10 repelling beads joined by 13 springs

Classical beads a to j move in a plane. Each of the springs ab, bc, bg, cd, ci, de, di, ef, ej, fg, fh, gh, hi has the energy r²/2, and each of the 45 pairs of beads adds 1/r, r being their distance. Springs can cross. Enclose the lowest energy E₀.

Bounds are rounded outwards (lower ones down, upper ones up), the best c down, and energies in other dimensions up. Unless stated otherwise, gaps come from the printed bounds.

For any w > 0, 1/r ≥ m(w) − wr²/2 with m = (3/2)w^(1/3), and equality at w = 1/r³. Giving each pair a weight w leaves Σ m(w) plus a quadratic form in the positions, with the matrix Ω = L − L(w), where L is the springs' graph Laplacian and L(w) that of the weights. So Ω ⪰ 0 proves E₀ ≥ Σ m(w).

Equal weights. The degrees are 1, 3, 3, 3, 3, 3, 3, 3, 3, 1, and det(λ − L) = λ(λ − 4)(λ² − 6λ + 6)(λ³ − 8λ² + 16λ − 6)(λ³ − 8λ² + 18λ − 10). Its lowest nonzero root, 0.48586, must cover the eigenvalue 10w of L(w), so w = 0.04858 (rounded down) and E₀ ≥ 24.62.

Paths. There are 13, 18, 11, 2, 1 pairs at graph distances D = 1, 2, 3, 4, 5. Try w = c/D³. By Cauchy–Schwarz a pair's r² is at most D times the sum of r² along a shortest path, so it loads each spring there by c/D², shared equally among such paths. The loads, divided by c, are
bc bg de ef: 1 + 4/4 + (19/6)/9 + 1/16 + (1/2)/25 = 2.4344
hi: 1 + 4/4 + (2/3)/9 = 2.0741
ab ej: 1 + 2/4 + 4/9 + 1/16 + 1/25 = 2.0469
cd fg: 1 + 2/4 + (19/6)/9 + 1/16 + (1/2)/25 = 1.9344
ci di fh gh: 1 + 2/4 + (4/3)/9 = 1.6481
Loads up to 1 keep Ω ⪰ 0, so c ≈ 0.4108. The unrounded c gives m ≈ 1.1151, 0.5575, 0.3717, 0.2788, 0.2230 and E₀ ≥ 29.40. Testing Ω directly allows c = 0.5079, for 31.55.

Free weights. E is convex in the Gram matrix of the beads, so its minimum in 9 dimensions is easy to find, and its unrounded distances give the best w, here rounded down.
pairs | D | r | w | m | r in 2D
ab ej | 1 | 1.277 | 0.48 | 1.1745 | 1.27
bc bg de ef | 1 | 1.455 | 0.324 | 1.0302 | 1.53
cd fg | 1 | 1.315 | 0.44 | 1.1409 | 1.56
ci di fh gh | 1 | 1.134 | 0.685 | 1.3223 | 0.94
hi | 1 | 1.341 | 0.414 | 1.1180 | 1.20
ac ag dj fj | 2 | 2.549 | 0.0604 | 0.5885 | 2.57
bd bf ce eg | 2 | 2.552 | 0.0601 | 0.5876 | 2.84
bh bi eh ei | 2 | 2.181 | 0.0964 | 0.6878 | 1.92
cg df | 2 | 1.960 | 0.132 | 0.7637 | 2.24
ch dh fi gi | 2 | 1.978 | 0.129 | 0.7579 | 1.89
ad af cj gj | 3 | 3.752 | 0.0189 | 0.3996 | 4.04
ah ai hj ij | 3 | 3.381 | 0.0258 | 0.4432 | 3.16
be | 3 | 3.342 | 0.0267 | 0.4483 | 3.66
cf dg | 3 | 2.360 | 0.076 | 0.6354 | 2.73
ae bj | 4 | 4.571 | 0.0104 | 0.3274 | 4.93
aj | 5 | 5.765 | 0.00521 | 0.2600 | 6.20
Ω has the diagonal 0.294, 1.522, 1.075, 1.075, 1.522, 1.075, 1.075, 0.714, 0.714, 0.294, and exact elimination finds only the positive pivots 0.294, 0.603, 0.525, 0.628, 0.940, 0.668, 0.006, 0.007, 0.0009. So E₀ ≥ 33.17. Weights of 14 digits (<0.01 s) give 33.19, and with the best of 150 descents in 2D,
33.19 ≤ E₀ ≤ 33.68.

Relative to the upper bound, the gap is 27% with equal weights, 13% with paths, 6.3% with the best c and 1.5% with free weights. The relaxed optimum spans 3 dimensions (numerically), with Σx² = 23.9, 4.74, 2.92 along its principal axes. The trial has Σx² = 28.3, 5.72. Of the gap, from unrounded values, 10.1% is the quadratic form Ω, and the tangents lose 89.9%, led by the rows of ci (37.1%), cd (14.9%) and bh (8.6%). The best energies found in 1D (42.06) and in 3D (33.20) obey the same bound.